A renormalized lower bound for the spin-1 Heisenberg chain with single-ion anisotropy

Each site n ∈ ℤ has a spin Sₙ of length 1 (ħ = 1), and

H = Σₙ [Sₙ·Sₙ₊₁ + (Sᶻₙ)²].

Bound the ground-state energy per site, e, by consistent marginals that a matrix-product tensor compresses.

Bounds are rounded outwards (lower ones down, upper ones up). Gaps come from the printed numbers.

Turning every second spin by π about y makes the summand −SˣₙSˣₙ₊₁ + SʸₙSʸₙ₊₁ − SᶻₙSᶻₙ₊₁ + (Sᶻₙ)², and all below is in that frame. Take the matrix-product state with A(+) = [[5, −4], [−4, 2]], A(0) = [[9, 0], [0, −4]] and A(−) = [[5, 4], [4, 2]]. On the entries 11, 12, 22 of a symmetric M, its transfer map M → ΣAMAᵀ is [[131, 0, 32], [0, 16, 0], [32, 0, 24]], with leading eigenvalue (155 + √15545)/2 ≈ 139.84. Contracting with the fixed point [[0.784, 0], [0, 0.216]] (shown rounded) on both sides gives ⟨SˣₙSˣₙ₊₁⟩ = 0.7715, ⟨SʸₙSʸₙ₊₁⟩ = −0.3105, ⟨SᶻₙSᶻₙ₊₁⟩ = 0.1875 and ⟨(Sᶻₙ)²⟩ = 0.4537, so e ≤ −0.8158. Bond dimension χ = 48 gives e ≤ −0.8548. The best product state found has −0.5625, which puts the correlation energy at about 0.2923. Gaps to −0.8548, in brackets below, are fractions of that.

Minimizing the energy over density matrices of a window whose left and right marginals agree gives e ≥ −1.415 on 2 sites (192%), −1.00001 on 3 (50%), −0.950 on 4 (33%) and −0.910 on 5 (19%), the last in 2 s.

Beyond four sites, keep only ω = (1⊗W⊗1)ρ(1⊗W⊗1)ᵀ, of side 9χ², where W sends the inner spins to the product of their matrices: ++ → [[41, −28], [−28, 20]], +0 → [[45, 16], [−36, −8]], +− → [[9, 12], [−12, −12]], 0+ → [[45, −36], [16, −8]], 00 → [[81, 0], [0, 16]], 0− → [[45, 36], [−16, −8]], −+ → [[9, −12], [12, −12]], −0 → [[45, −16], [36, −8]], −− → [[41, 28], [28, 20]], and so on. If R and L multiply in one more spin's matrix on the right and on the left, the next length's ω′ ⪰ 0 has tr_right ω′ = (1⊗R)ω(1⊗R)ᵀ and tr_left ω′ = (L⊗1)ω(L⊗1)ᵀ. The state is also averaged over the rotation by π about z and the rotation by π about x, which the four-site ρ must respect. The true state meets all these conditions whatever the tensor, so each entry below is a lower bound on e. A column ends when it stalls, closes the gap or grows costly.

sites | side of ρ | the tensor above | a χ = 3 tensor with energy −0.844
6 | 729 | −0.896 (14%), 0.2 s | −0.894 (13%), 2 s
8 | 6561 | −0.884 (10%), 0.3 s | −0.878 (7.9%), 4 s
12 | 3¹² | −0.880 (8.6%), 0.6 s | −0.868 (4.5%), 9 s
16 | 3¹⁶ | −0.880 (8.6%), 0.8 s | −0.865 (3.5%), 15 s
24 | 3²⁴ | not run | −0.8639 (3.1%), 27 s

Compression leaves a gap of 0.0091 at best in this table, 6.1 times smaller than the 0.0552 of five full sites. A random χ = 2 tensor gives −0.912 (20%) on 12 sites. Altogether −0.8639 ≤ e ≤ −0.8548. The lower bound comes from the table's entry for 24 sites and χ = 3, and the upper from the state with χ = 48, by separate certificates that are not printed.

uncertified mean, in the turned frame | optimum on 24 sites, χ = 3 | a trial state of large χ
SˣₙSˣₙ₊₁ | 0.5483 | 0.5508
SʸₙSʸₙ₊₁ | −0.5363 | −0.5295
SᶻₙSᶻₙ₊₁ | 0.2169 | 0.2061
(Sᶻₙ)² | 0.4376 | 0.4315